The ground-state spin of Fe₈ as a sulfide-bridged singly bridged double cubane

All 8 sites are Fe³⁺ (s = 5/2). H = Σ J Sᵢ·Sⱼ over 13 bonds (model values, cm⁻¹):
J = 400 on 1–2, 1–3, 1–4, 2–3, 2–4, 3–4, 4–5, 5–6, 5–7, 5–8, 6–7, 6–8, 7–8
Without diagonalizing, which total spin from 0 to 20 has the least energy E(S)? M is the total Sᶻ.

Bounds are rounded outwards (lower ones down, upper ones up). Differences and the percentage come from the printed bounds.

Lieb–Mattis fails on the loop 1–2–3–1, with its 3 antiferromagnetic bonds. A best collinear state turns 2, 3, 5, 6 down and frustrates 1–4, 2–3, 5–6, 7–8, for an energy −32500 + 2×10000 = −12500 and |M| = 0.

S(A) sums the spins on the sites A, and a ⊗ b → c gives the sizes of two spins and of their sum. In a coupled state Sᵢ acts as gᵢS(A) (projection theorem), with g = 1 at first. Joining A to B adds the energy K times the product S(A)·S(B), where K = Σ J gᵢgⱼ over the bonds between them:
  Align S(3,5) to 5: g = 1/2.
  Align S(4,7) to 5: g = 1/2.
  S₁ with S₂, 5/2 ⊗ 5/2 → 0: product (0 − 8.75 − 8.75)/2 = −8.75, K = 400, energy −3500.
  S₆ with S₈, 5/2 ⊗ 5/2 → 0: product (0 − 8.75 − 8.75)/2 = −8.75, K = 400, energy −3500.
  S(3,5) with S(4,7), 5 ⊗ 5 → 0: product (0 − 30 − 30)/2 = −30, K = 3×400×(1/2)×(1/2) = 300, energy −9000.
So min E ≤ −2×3500 − 9000 = −16000, with S = 0. A matrix-product state certifies E(0) ≤ −16104. Any sector with a lower bound above that is out.

Split H − 800M into solvable pieces, whose minima add up to a lower bound. M′ is a piece's own M:
  400 S₄·S₅ is least at 5/2 ⊗ 5/2 → 0: 400×(−8.75) = −3500
  200 S(1,2,3,4)² − 800M′ is least at spin 1: 200×2 − 800×1 = −400; likewise S(5,6,7,8)²
The pieces' fields total 800 on every site. Subtract the squares' s(s+1) terms, 14000. The sum is −3500 − 2×400 − 14000 = −18300, so at M = S, E(S) ≥ −18300 + 800S. That reaches −16104 at S ≈ 2.75, and excludes S ≥ 3.

A moment bound minimizes ⟨H⟩ requiring only ⟨O†O⟩ ≥ 0 for spin polynomials O of a given degree (at degree 3, scalars and vectors on connected sites), and that S² acts as S(S+1) in the moments used. Optimality adds two facts about a sector's lowest state: ⟨[H, Sᵢ·Sⱼ×Sₖ]⟩ = 0, and ⟨[O, [H, O]]⟩ ≥ 0 for O = Σ c Sᵢ·Sⱼ. Certified bounds on E(S) (costs are for S = 0), with a dash where one wasn't run:
S | multiplets | degree 1 (5 moments, <0.1 s) ≥ | degree 2 (37, <0.1 s) ≥ | + optimality (37, <0.1 s) ≥ | + degree 3 (111, 0.3 s) ≥ | trial ≤
0 | 2666 | −17501 | −16162 | −16162 | −16152 | −16104
1 | 7700 | −17301 | −15963 | −15961 | −15941 | −15915
2 | 11,900 | −16901 | −15563 | – | – | –
The spins not listed are already excluded.

Degree 1 removes none; degree 2 removes S = 1 and 2. E(0) is enclosed to 48 cm⁻¹ (0.30% of 16104). So the ground state has S = 0, as the collinear state suggests. The lowest level of another spin lies between −15941 + 16104 = 163 and −15915 + 16152 = 237 cm⁻¹ higher.

Uncertified, symmetrized ⟨Sᵢ·Sⱼ⟩ at S = 0 in the last relaxation (trial state in brackets), for one bond of each symmetry class: −3.22 (−2.92) on 1–2, −2.34 (−2.65) on 1–4, −6.99 (−6.87) on 4–5.